Temple's bound for Li₂H₄⁹⁺ as a piece of the face-centred cubic lattice

Nuclei 1–6, of charges 3, 1, 1, 1, 1, 3, are fixed at (0,0,1), (1,1,1), (1,2,0), (1,2,2), (2,2,1) and (3,3,1), in units of 0.8/√2. An electron in ℝ³, at distances r₁, …, r₆ from them, has H = −½Δ − 3/r₁ − 1/r₂ − 1/r₃ − 1/r₄ − 1/r₅ − 3/r₆ in atomic units. We enclose its ground energy E from a trial function's mean ⟨H⟩ and variance σ².

Bounds are rounded outwards (lower ones down, upper ones up), and gaps come from the printed numbers. Each basis's ⟨H⟩ and Eckart's numerator are rounded up, and ρ and Eckart's denominator down.

The point group C₂v makes the sites within {1,6}, {2,5} and {3,4} equivalent. The distances, which the sums use unrounded, are
site | to 1 | to 2 | to 3 | to 4 | to 5 | to 6 | others' charge/distance, summed | ⟨H⟩ in its 1s orbital
1 | 0 | 0.8 | 1.39 | 1.39 | 1.6 | 2.4 | 4.57 | −9.03
2 | 0.8 | 0 | 0.8 | 0.8 | 0.8 | 1.6 | 9.38 | −6.95
3 | 1.39 | 0.8 | 0 | 1.13 | 0.8 | 1.39 | 7.71 | −6.46

The ground state has no node, so the group leaves it unchanged, and all trial functions below are invariant too. If ρ is at most the next level of that symmetry, then ⟨(H−E)(H−ρ)⟩ ≥ 0, so E ≥ ⟨H⟩ − σ²/(ρ − ⟨H⟩) once ⟨H⟩ < ρ. Birman–Schwinger with N Sturmian shells on each of the 6 sites and a bounded tail certifies these floors under the first three such levels:
N | lowest | second | third | time
2 | −14.4 | −10.1 | −7.88 | 10 ms
4 | −10.7 | −8.40 | −5.95 | 20 ms
6 | −9.96 | −7.94 | −5.83 | 40 ms
8 | −9.82 | −7.77 | −5.81 | 0.1 s
12 | −9.75 | −7.67 | −5.81 | 1.6 s
13 | −9.735 | −7.660 | −5.804 | 2.4 s
So take ρ = −7.66.

As a first trial function u, add up
10e^(−3rᵢ²) + 10e^(−20rᵢ²) for i = 1,6;
e^(−0.6rᵢ²) + 7e^(−3rᵢ²) + e^(−20rᵢ²) for i = 2,5;
2e^(−3rᵢ²) + e^(−20rᵢ²) for i = 3,4.
With T = −½Δ and V = T − H, normalized u has ⟨T⟩ = 3.15, ⟨V⟩ = 12.77, ‖Tu‖² = 39.4, 2⟨Tu,Vu⟩ = 138.7 and ⟨V²⟩ = 204.2. So ⟨H⟩ is in [−9.63, −9.62] and σ² = ‖Hu‖² − ⟨H⟩² ≈ 39.4 − 138.7 + 204.2 − 92.7, from unrounded integrals, is at most 12.3, which gives E ≥ −9.63 − 12.3/1.96 ≥ −16.0.

Now give each site Gaussians with exponents 0.15×2.5ʲ, j = 0–31 for s, 1–10 for p, 1–6 for d and 2–4 for f, and keep their combinations of that symmetry; the interval integrals take 7.4 s. Temple uses the Ritz vector, and Lehmann's bound is Temple's maximized over the basis, which grows in j or in angular momentum, whichever gives the smaller σ². The split is the percentage of σ² within 0.05 of a site, from 0.05 to 0.5, and beyond 0.5 (uncertified).
basis | size | ⟨H⟩ | σ² ≤ | split | Temple | Lehmann | its gap/(−E)
s, j≤3 | 12 | −9.380 | 9.49 | 39/53/8 | −14.90 | −11.80 | 25%
sp, j≤3 | 30 | −9.423 | 9.72 | 41/52/7 | −14.94 | −11.66 | 23%
sp, j≤6 | 57 | −9.697 | 9.46 | 88/12/<1 | −14.35 | −10.42 | 7.4%
sp, j≤10 | 93 | −9.708 | 2.01 | 98/2/<1 | −10.69 | −9.88 | 1.8%
sp, j≤15 | 108 | −9.7081 | 0.237 | 90/8/2 | −9.824 | −9.760 | 0.53%
sp, j≤20 | 123 | −9.7081 | 0.0473 | 49/43/8 | −9.732 | −9.728 | 0.20%
spd, j≤20 | 177 | −9.70878 | 0.0220 | 97/2/1 | −9.7196 | −9.7174 | 0.089%
spd, j≤25 | 192 | −9.70878 | 0.00299 | 76/17/7 | −9.7103 | −9.7101 | 0.014%
spd, j≤31 | 210 | −9.708786 | 0.000950 | 25/52/23 | −9.70925 | −9.70915 | 0.0037%
spdf, j≤31 | 246 | −9.708793 | 0.000388 | 42/37/21 | −9.70899 | −9.70897 | 0.0018%
In the last row Temple's bound is 0.000388/2.05 ≈ 0.00019 under ⟨H⟩, and beats the Sturmian floor −9.735.

Raising the top exponent from 1431 to 139698 divides σ² by 8.5 and lifts Temple's bound by 0.87, while the unrounded ⟨H⟩ moves by 5×10⁻⁵. A missing cusp costs variance in proportion to (charge × ψ)² at the site. The best ψ has |ψ| = 1.5 at {1,6}, |ψ| = 0.75 at {2,5} and |ψ| = 0.38 at {3,4}, which, counting every site, predicts shares of 96%, 3% and 1% (rounded to total 100%); within 0.05 of the sites, the row sp, j≤10 has 97%, 2% and 1% (rounded to total 100%). In the row sp, j≤6, Lehmann's vector cuts Temple's error, measured from −9.708793, 6.5-fold although only 60% of it is the wanted state; 40% is the last row's second Ritz state, at −7.62.

Leaving out some of the 246 functions moves the two unrounded bounds as follows:
left out | ⟨H⟩ rises by | Lehmann falls by
j>10 | 5.3×10⁻⁵ | 0.15
exponents up to 0.375 | 1.9×10⁻⁶ | 1.1×10⁻⁵
p | 0.0011 | 0.026
d | 0.00043 | 0.0067
f | 7.9×10⁻⁶ | 0.00018
those on {1,6} | 0.21 | 0.10
those on {2,5} | 0.013 | 0.064
those on {3,4} | 0.0039 | 0.013

The second level's floor from N = 2, −10.1, is under E itself and can't serve as ρ. With ρ = −8.4 from N = 4, Temple's last gap would be 0.00030 in place of 0.00019. Ignoring symmetry, ρ couldn't exceed the first excited level, about −9.209 (uncertified), which would widen the gap at least 4.0-fold. Lehmann's method with two levels under ρ = −5.81 gives E ≥ −9.70889. Its floor for the second level of this symmetry, with the second Ritz value, puts that level in [−7.61856, −7.61838], which is [2.09023, 2.09051] above E. By Eckart's inequality, at most (⟨H⟩ − E)/(ρ − E) ≤ 9.7×10⁻⁵/2.04 ≤ 4.8×10⁻⁵ of the last Ritz vector's squared norm lies outside the true state. Altogether −9.70889 ≤ E ≤ −9.708793.